Five charged spinless bosons on a sphere around a monopole

Five charged spinless bosons move on a continuous sphere of radius R = 1 bohr, pierced evenly by one flux quantum (all Landau levels, no Zeeman term). In units of R and ħ²/mR², and with kinetic momenta π, H = Σ½πᵢ² + ΣV over ten pairs, with V = 1/r along the chord r. E is the lowest level with L = 3/2.

Bounds are rounded outwards (lower ones down, upper ones up); a tiny safety margin can shift even round values. Gaps come from the printed numbers.

Shells l = 1/2, 3/2, 5/2, 7/2, … have energies 0.25, 1.75, 4.25, 7.75, … This symmetry first occurs in the configuration (1/2)⁴(3/2), and has 1, 2, 1, 2, 3, 1, 5, … multiplets at kinetic energies 2.75, 4.25, 5.25, 5.75, 6.75, 7.25, 8.25, … So r ≤ 2 gives E ≥ 2.75 + 10 × 0.5 = 7.75.

In Legendre polynomials 1/r = ΣPₖ and r = 4/3 − (4/5)P₁ − (4/21)P₂ − … By exchange symmetry and angular momentum J, that state and the first of some other symmetries have these numbers of pairs.
pair | J | ⟨1/r⟩ = ⟨P₀⟩ + ⟨P₁⟩ + … | ⟨r⟩ | L = 3/2 | L = 1/2 | L = 7/2 | L = 5/2
(1/2)², symmetric | 1 | 1 + 1/9 = 10/9 | 56/45 | 6 | 6 | 6 | 10
(1/2)(3/2), symmetric | 1 | 1 − 2/9 + 1/5 = 44/45 | 464/315 | 3 | 15/4 | 0 | 0
(1/2)(3/2), symmetric | 2 | 1 + 2/5 + 1/25 = 36/25 | 176/175 | 1 | 1/4 | 4 | 0
For L = 3/2, first order is 2.75 + 1 × (6.6667 + 2.9333 + 1.4400), so E ≤ 13.791. Bazley's V ≥ Π(ΠV⁻¹Π)⁻¹Π, with Π projecting on this configuration, puts 1/⟨r⟩ for ⟨1/r⟩, giving 2.75 + 1 × (4.8214 + 2.0366 + 0.9943) ≈ 10.602, but the untouched levels start at 4.25, so only that much is proved.

Projecting V + c on all products under a kinetic cut leaves the others above cut − 10c. For example 1/(V + 0.8) ≈ 0.621 − 0.218P₁ − 0.108P₂ − 0.0637P₃ − … Against Rayleigh–Ritz there, relative to the Coulomb shift 9.82:
cut | multiplets | c | lower | upper | gap | time
5.75 | 4 | 0 | 5.750 | 13.305 | 77% | 10 ms
7.25 | 9 | 0 | 7.250 | 12.960 | 58% | 30 ms
9.75 | 19 | 0 | 9.750 | 12.753 | 31% | 60 ms
12.75 | 45 | 0 | 11.885 | 12.661 | 7.9% | 0.14 s
16.25 | 92 | 0.3 | 12.042 | 12.606 | 5.7% | 0.43 s
20.75 | 199 | 0.8 | 12.142 | 12.568 | 4.3% | 1.7 s
At the last cut c = 0 would give 12.071. Altogether 12.142 ≤ E ≤ 12.568. In the trial state's main configurations, the projected (and trial) state has weight 0.835 (0.782) in (1/2)⁴(3/2), 0.046 (0.061) in (1/2)⁴(5/2), 0.043 (0.051) in (1/2)²(3/2)³, 0.039 (0.043) in (1/2)³(3/2)² and 0.014 (0.023) in (1/2)²(3/2)²(5/2), and its pairs average P₁ ≈ −0.056 (−0.066), P₂ ≈ 0.003 (−0.011) and P₃ ≈ −0.011 (−0.016).

The same method encloses those other symmetries' lowest levels.
symmetry | first in | first order | lowest level | against E
L = 1/2 | (1/2)⁴(3/2) | 2.75 + 1 × (6.6667 + 3.6667 + 0.3600) ≈ 13.443 | [11.92, 12.49] | order undecided
L = 7/2 | (1/2)⁴(3/2) | 2.75 + 1 × (6.6667 + 5.7600) ≈ 15.177 | [12.63, 13.11] | 0.062 to 0.968 above
L = 5/2 | (1/2)⁵ | 1.25 + 1 × (11.1111) ≈ 12.361 | [10.35, 10.67] | 1.472 to 2.218 below